The mixture A₁₀B₂ in a one-dimensional trap, with contact forces

Ten bosons A of mass 6 and two bosons B of mass 1 move in ℝ, each with p²/2m + ½mx² (ħ = ω = 1). A pair at distance r has V = 0.1δ(r) for AA, V = −0.2δ(r) for AB and V = 0.2δ(r) for BB. E is the ground-state energy.

Bounds, including those on the pairs' levels, are rounded outwards (lower ones down, upper ones up). The gap and percentages come from the printed numbers.

The total mass is 60 + 2 = 62. Post's identity makes H − 1/2 a sum of pair terms ½wp² + ½kr² + V, with k = mm′/62 and w = (m + m′)²/(62mm′). For gδ(r) the lowest level is η√(wk), where 2Γ(¾ − η/2)/Γ(¼ − η/2) = −γ and γ = g/(w³k)^¼.
pair | number | k | w | √(wk) | γ | η | level ≥
AA | 45 | 18/31 | 2/31 | 0.19355 | 0.8949 | 0.86399 | 0.1672
AB | 20 | 3/31 | 49/372 | 0.1129 | −1.640 | −1.2645 | −0.1428
BB | 1 | 1/62 | 2/31 | 0.03226 | 4.384 | 1.2716 | 0.0410
So E ≥ 0.5 + 45 × 0.1672 − 20 × 0.1428 + 0.0410 = 5.2090.

The internal kinetic energy of A₁₀ and B₂ can be reshared, since any normalized mix of pᵢ − P/N, pⱼ − P′/N′ and two species' relative momentum is conjugate to r, with P and P′ their total momenta. A share s from N bosons of total mass M gives like pairs w = 4s/M, and n unlike pairs √w = Σ√(s(N − 1)²/Mn) + √((M + M′)²/62MM′n). A gives 0.723 (was 30/31) to AA and 0.277 (was 1/31) to AB; B gives 0.985 (was 30/31) to AB and 0.015 (was 1/31) to BB (40 ms to optimize).
pair | w, rounded down | √(wk) | γ | η | level ≥
AA | 0.723 × 1/15 ≥ 0.048200 | 0.1673 | 1.1136 | 0.9215 | 0.1541
AB | [√(0.277 × 27/400) + √(0.985 × 1/40) + √(31/1200)]² ≥ 0.20647 | 0.1414 | −1.1707 | −0.5548 | −0.0785
BB | 0.015 × 2 ≥ 0.030000 | 0.02200 | 7.786 | 1.3634 | 0.0299
Now E ≥ 0.5 + 45 × 0.1541 − 20 × 0.0785 + 0.0299 = 5.8944.

From above take exp(−½Σar²), with a = 0.39 for AA, 0.22 for AB and −0.035 for BB. A pair has ⟨r²⟩ = (1/2)R and ⟨δ⟩ = 1/√(πR), where R is its resistance in a network of conductances a. Modes within A have stiffness 10 × 0.39 + 2 × 0.22 = 4.34 and within B have stiffness 10 × 0.22 − 2 × 0.035 = 2.13. Energies are rounded up.
pair | R | (1/4)a(1/m + 1/m′) | (1/4)kR | ⟨V⟩ | all such pairs
AA | 2/4.34 ≈ 0.4608 | 0.0325 | 0.0669 | 0.0832 | 8.2170
AB | (9/10)/4.34 + (1/2)/2.13 + 1/4.400 ≈ 0.6694 | 0.0642 | 0.0162 | −0.1379 | −1.1500
BB | 2/2.13 ≈ 0.9390 | −0.0175 | 0.0038 | 0.1165 | 0.1028
With the centre of mass, E ≤ 7.6698.

So 5.8944 ≤ E ≤ 7.6698. The gap 1.7754 is 27% of the trial state's Σ|⟨V⟩| = 6.62, and resharing closed 28% of Post's. Gaussians of the unrounded widths overshoot the reshared levels by totals of 0.9967 for AA, 0.6782 for AB and 0.0984 for BB, leaving 0.0021 for the trial state's extra kinetic energy and rounding. Whether E is above the free 6 stays open.

Changing only AB gives:
V for AB | A's share to AB | Post | reshared | upper
0.2δ(r) | 0.049 | 10.387 | 10.394 | 11.773
−0.1δ(r) | 0.117 | 7.741 | 7.827 | 8.954
−0.4δ(r) | 0.58 | −4.031 | 0.647 | 4.516